Temple's inequality by Wick ordering in two dimensions

(a) A particle in two dimensions has H = −∇² + V with V = x⁴/2 + x²y²/10 + y⁴/10 + x² + 4y² (ħ²/2m = 1). E₀ is its lowest energy. Enclose E₀ from the mean and variance of H in a Gaussian.
(b) As in (a), with V = x⁴/2 + x²y²/4 + y⁴/10 + x² + 4y².
(c) As in (a), with V = x⁴/2 + x²y² + y⁴/10 + x² + 4y².

Bounds are rounded outwards (lower ones down, upper ones up), and energy variances are rounded up. Gaps and percentages come from the rounded numbers as printed.

(a) The ground state is unchanged by every reversal of coordinates that keeps V; let E₁ be the next such level. With V₀ = 9x²/4 + 4y²,
  V − V₀ = (1/2)(x² + y²/10 − 5/4)² + (19/200)(y² + 25/38)² − 125/152
V₀'s first such excited state is the one that grows as x² times its Gaussian, at 3/2 + 2 + 3 + 3 = 19/2, so E₁ ≥ 19/2 − 125/152 > 43/5 = ρ. If E₁ ≥ ρ, then (H − E₀)(H − ρ) ≥ 0, so a state of mean energy η < ρ and variance σ² gives Temple's bounds η − σ²/(ρ − η) ≤ E₀ ≤ η.

If a Gaussian φ² gives x the variance α, the Wick powers :x²: = x² − α, :x³: = x³ − 3αx and :x⁴: = x⁴ − 6αx² + 3α² are orthogonal, with ⟨(:xⁿ:)²⟩ = n!αⁿ. Mixed powers are their products. In them, the constant term of Hφ/φ is η and the rest gives σ².

Take φ = e^(−3x²/4 − y²), with variances (1/3, 1/4). Then
  Hφ/φ = x⁴/2 + x²y²/10 + y⁴/10 − 5x²/4 + 7/2
    = (1/2):x⁴: + (1/10):x²y²: + (1/10):y⁴: − (9/40):x²: + (11/60):y²: + 1573/480
  σ² = (1/2)²(8/27) + (1/10)²(1/36) + (1/10)²(3/32) + (9/40)²(2/9) + (11/60)²(1/8) ≤ 0.0908
with 82% of that from :x⁴:. So η = 1573/480 and E₀ ≥ 1573/480 − 0.0908/(43/5 − 1573/480) > 3.2600.

So 3.2600 ≤ E₀ ≤ 3.2771, a gap of 0.52% of the zero-point energy. Numerically (uncertified) E₀ ≈ 3.26887. On the same scale the lower bound misses it by 0.27%, and the upper by 0.25%.

(b) With V₀ = 9x²/4 + 4y²,
  V − V₀ = (1/2)(x² + y²/4 − 5/4)² + (11/160)(y² + 25/11)² − 25/22
V₀'s first such excited state is the one that grows as x² times its Gaussian, at 3/2 + 2 + 3 + 3 = 19/2, so E₁ ≥ 19/2 − 25/22 > 83/10 = ρ.

Take φ = e^(−3x²/4 − y²), with variances (1/3, 1/4). Then
  Hφ/φ = x⁴/2 + x²y²/4 + y⁴/10 − 5x²/4 + 7/2
    = (1/2):x⁴: + (1/4):x²y²: + (1/10):y⁴: − (3/16):x²: + (7/30):y²: + 1579/480
  σ² = (1/2)²(8/27) + (1/4)²(1/36) + (1/10)²(3/32) + (3/16)²(2/9) + (7/30)²(1/8) ≤ 0.0914
with 81% of that from :x⁴:. So η = 1579/480 and E₀ ≥ 1579/480 − 0.0914/(83/10 − 1579/480) > 3.2713.

So 3.2713 ≤ E₀ ≤ 3.2896, a gap of 0.56% of the zero-point energy. Numerically (uncertified) E₀ ≈ 3.28164. On the same scale the lower bound misses it by 0.32%, and the upper by 0.24%.

(c) With V₀ = 9x²/4 + 4y²,
  V − V₀ = (1/2)(x² − 5/4)² + y⁴/10 + x²y² − 25/32
V₀'s first such excited state is the one that grows as x² times its Gaussian, at 3/2 + 2 + 3 + 3 = 19/2, so E₁ ≥ 19/2 − 25/32 > 87/10 = ρ.

Take φ = e^(−x² − y²), with variances (1/4, 1/4). Then
  Hφ/φ = x⁴/2 + x²y² + y⁴/10 − 3x² + 4
    = (1/2):x⁴: + :x²y²: + (1/10):y⁴: − 2:x²: + (2/5):y²: + 137/40
  σ² = (1/2)²(3/32) + (1/64) + (1/10)²(3/32) + 2²(1/8) + (2/5)²(1/8) ≤ 0.56
with 89% of that from :x²:. So η = 137/40 and E₀ ≥ 137/40 − 0.56/(87/10 − 137/40) = 28011/8440 > 3.3188.

Take φ = e^(−3x²/4 − 21y²/20), with variances (1/3, 5/21). Then
  Hφ/φ = x⁴/2 + x²y² + y⁴/10 − 5x²/4 − 41y²/100 + 18/5
    = (1/2):x⁴: + :x²y²: + (1/10):y⁴: − (1/84):x²: + (139/2100):y²: + 7384/2205
  σ² = (1/2)²(8/27) + (100/3969) + (1/10)²(5000/64827) + (1/84)²(2/9) + (139/2100)²(50/441) ≤ 0.101
with 73% of that from :x⁴:. So η = 7384/2205 and E₀ ≥ 7384/2205 − 0.101/(87/10 − 7384/2205) > 3.3298.

So 3.3298 ≤ E₀ ≤ 3.3488, a gap of 0.57% of the zero-point energy. Numerically (uncertified) E₀ ≈ 3.34213. On the same scale the lower bounds 3.3188 and 3.3298 miss it by 0.70% and 0.37%, and the upper bounds 3.4250 and 3.3488 by 2.5% and 0.20%.